Local energies for the quantum dimer model on a graph of twelve sites and 24 bonds

The bonds ⟨ij⟩ are 1–2, 1–3, 1–4, 2–4, 2–5, 3–4, 3–6, 3–7, 4–5, 4–7, 4–8, 5–8, 5–9, 6–7, 6–10, 7–8, 7–10, 7–11, 8–9, 8–11, 8–12, 9–12, 10–11, 11–12. The states are the coverings of all sites by disjoint bonds. Each way of re-pairing two dimers has amplitude −t, and adds v to the energy of the covering that allows it. Enclose the lowest eigenvalue E₀ for
  (a) t = 1; v = −4
  (b) t = 1; v = 3
  (c) t = 1; v = 5

Bounds are rounded outwards (lower ones down, upper ones up). Percentages come from the rounded numbers as printed.

(a) No off-diagonal element is positive, so by Perron–Frobenius some ground state is nonnegative and has every symmetry. Up to the site permutations (1 10 9)(2 6 12)(3 11 5)(4 7 8) and (1 2)(3 5)(6 9)(7 8)(10 12), the amplitudes (with their weights) are ψ₁ on [1–2 3–4 5–8 6–7 9–12 10–11] (6), ψ₂ on [1–2 3–4 5–8 6–10 7–11 9–12] (2), ψ₃ on [1–2 3–4 5–9 6–7 8–12 10–11] (6), ψ₄ on [1–2 3–4 5–9 6–10 7–8 11–12] (6), ψ₅ on [1–2 3–6 4–7 5–9 8–12 10–11] (6), ψ₆ on [1–3 2–4 5–9 6–7 8–12 10–11] (2). The weight w counts the configurations that share an amplitude. H is symmetric for the squared norm Σ wψ², and ⟨H⟩ = Σ wψ(Hψ)/Σ wψ². On the amplitudes, H acts as
  (Hψ)₁ = −16ψ₁ − ψ₂ − 2ψ₃ − ψ₄
  (Hψ)₂ = −3ψ₁ − 12ψ₂
  (Hψ)₃ = −2ψ₁ − 16ψ₃ − ψ₅ − ψ₆
  (Hψ)₄ = −ψ₁ − 13ψ₄ − ψ₅
  (Hψ)₅ = −ψ₃ − ψ₄ − 8ψ₅
  (Hψ)₆ = −3ψ₃ − 12ψ₆
The row sums are −20, −15, −20, −15, −10, −15, so E₀ ≥ −20 (Gershgorin).

For any positive ψ, the lowest level is a weighted average of the entry-by-entry ratios Hψ/ψ, as the overlap of ψ with that nonnegative ground state shows. So the least ratio is a lower bound (Barta), while ⟨H⟩ is an upper bound. ψ = (4, 2, 4, 1, 1, 2) gives Hψ = (−75, −36, −75, −18, −13, −36), with ratios −18.75, −18, −18.75, −18, −13, −18. The least gives E₀ ≥ −75/4 = −18.75, and ⟨H⟩ = (−1800 − 144 − 1800 − 108 − 78 − 144)/(96 + 8 + 96 + 6 + 6 + 8) = −2037/110 ≤ −18.5181.

ψ = (15, 7, 15, 3, 2, 7) gives Hψ = (−280, −129, −279, −56, −34, −129), with ratios of about −18.67, −18.43, −18.6, −18.67, −17, −18.43. The least gives E₀ ≥ −56/3 ≥ −18.6667, and ⟨H⟩ = (−25200 − 1806 − 25110 − 1008 − 408 − 1806)/(1350 + 98 + 1350 + 54 + 24 + 98) ≤ −18.6072.

ψ = (90, 41, 88, 18, 10, 40) gives Hψ = (−1675, −762, −1638, −334, −186, −744), with ratios of about −18.61, −18.59, −18.61, −18.56, −18.6, −18.6. The least gives E₀ ≥ −819/44 ≥ −18.6137, and ⟨H⟩ = (−904500 − 62484 − 864864 − 36072 − 11160 − 59520)/(48600 + 3362 + 46464 + 1944 + 600 + 3200) ≤ −18.6099.

Hence −18.6137 ≤ E₀ ≤ −18.6099, a gap of 0.15% of the trial energy's depth below the best unsymmetrized configuration (at −16). Numerically (uncertified) E₀ ≈ −18.60998, so the lower bound has 98% of the slack.

(b) Now
  (Hψ)₁ = 12ψ₁ − ψ₂ − 2ψ₃ − ψ₄
  (Hψ)₂ = −3ψ₁ + 9ψ₂
  (Hψ)₃ = −2ψ₁ + 12ψ₃ − ψ₅ − ψ₆
  (Hψ)₄ = −ψ₁ + 8ψ₄ − ψ₅
  (Hψ)₅ = −ψ₃ − ψ₄ + 6ψ₅
  (Hψ)₆ = −3ψ₃ + 9ψ₆
The row sums are 8, 6, 8, 6, 4, 6, so E₀ ≥ 4.

ψ = (2, 2, 2, 3, 6, 2) gives Hψ = (15, 12, 12, 16, 31, 12), with ratios of about 7.5, 6, 6, 5.33, 5.17, 6. The least gives E₀ ≥ 31/6 ≥ 5.1666, and ⟨H⟩ = (180 + 48 + 144 + 288 + 1116 + 48)/(24 + 8 + 24 + 54 + 216 + 8) = 912/167 ≤ 5.4611.

ψ = (4, 4, 5, 9, 20, 5) gives Hψ = (25, 24, 27, 48, 106, 30), with ratios of about 6.25, 6, 5.4, 5.33, 5.3, 6. The least gives E₀ ≥ 53/10 = 5.3, and ⟨H⟩ = (600 + 192 + 810 + 2592 + 12720 + 300)/(96 + 32 + 150 + 486 + 2400 + 50) = 8607/1607 ≤ 5.3560.

ψ = (6, 5, 9, 17, 39, 8) gives Hψ = (32, 27, 49, 91, 208, 45), with ratios of about 5.33, 5.4, 5.44, 5.35, 5.33, 5.625. The least gives E₀ ≥ 16/3 ≥ 5.3333, and ⟨H⟩ = (1152 + 270 + 2646 + 9282 + 48672 + 720)/(216 + 50 + 486 + 1734 + 9126 + 128) ≤ 5.3443.

Hence 5.3333 ≤ E₀ ≤ 5.3443, a gap of 1.7% of the trial energy's depth below the best unsymmetrized configuration (at 6). Numerically E₀ ≈ 5.3438, so the lower bound has 95% of the slack.

(c) Now
  (Hψ)₁ = 20ψ₁ − ψ₂ − 2ψ₃ − ψ₄
  (Hψ)₂ = −3ψ₁ + 15ψ₂
  (Hψ)₃ = −2ψ₁ + 20ψ₃ − ψ₅ − ψ₆
  (Hψ)₄ = −ψ₁ + 14ψ₄ − ψ₅
  (Hψ)₅ = −ψ₃ − ψ₄ + 10ψ₅
  (Hψ)₆ = −3ψ₃ + 15ψ₆
The row sums are 16, 12, 16, 12, 8, 12, so E₀ ≥ 8.

ψ = (1, 1, 1, 2, 6, 1) gives Hψ = (15, 12, 11, 21, 57, 12), with ratios 15, 12, 11, 10.5, 9.5, 12. The least gives E₀ ≥ 19/2 = 9.5, and ⟨H⟩ = (90 + 24 + 66 + 252 + 2052 + 24)/(6 + 2 + 6 + 24 + 216 + 2) = 627/64 ≤ 9.7969.

ψ = (1, 1, 2, 4, 16, 2) gives Hψ = (11, 12, 20, 39, 154, 24), with ratios 11, 12, 10, 9.75, 9.625, 12. The least gives E₀ ≥ 77/8 = 9.625, and ⟨H⟩ = (66 + 24 + 240 + 936 + 14784 + 96)/(6 + 2 + 24 + 96 + 1536 + 8) = 8073/836 ≤ 9.6567.

ψ = (3, 2, 7, 15, 62, 4) gives Hψ = (29, 21, 68, 145, 598, 39), with ratios of about 9.67, 10.5, 9.71, 9.67, 9.65, 9.75. The least gives E₀ ≥ 299/31 ≥ 9.6451, and ⟨H⟩ = (522 + 84 + 2856 + 13050 + 222456 + 312)/(54 + 8 + 294 + 1350 + 23064 + 32) ≤ 9.6477.

Hence 9.6451 ≤ E₀ ≤ 9.6477, a gap of 0.74% of the trial energy's depth below the best unsymmetrized configuration (at 10). Numerically E₀ ≈ 9.64754, so the lower bound has 94% of the slack.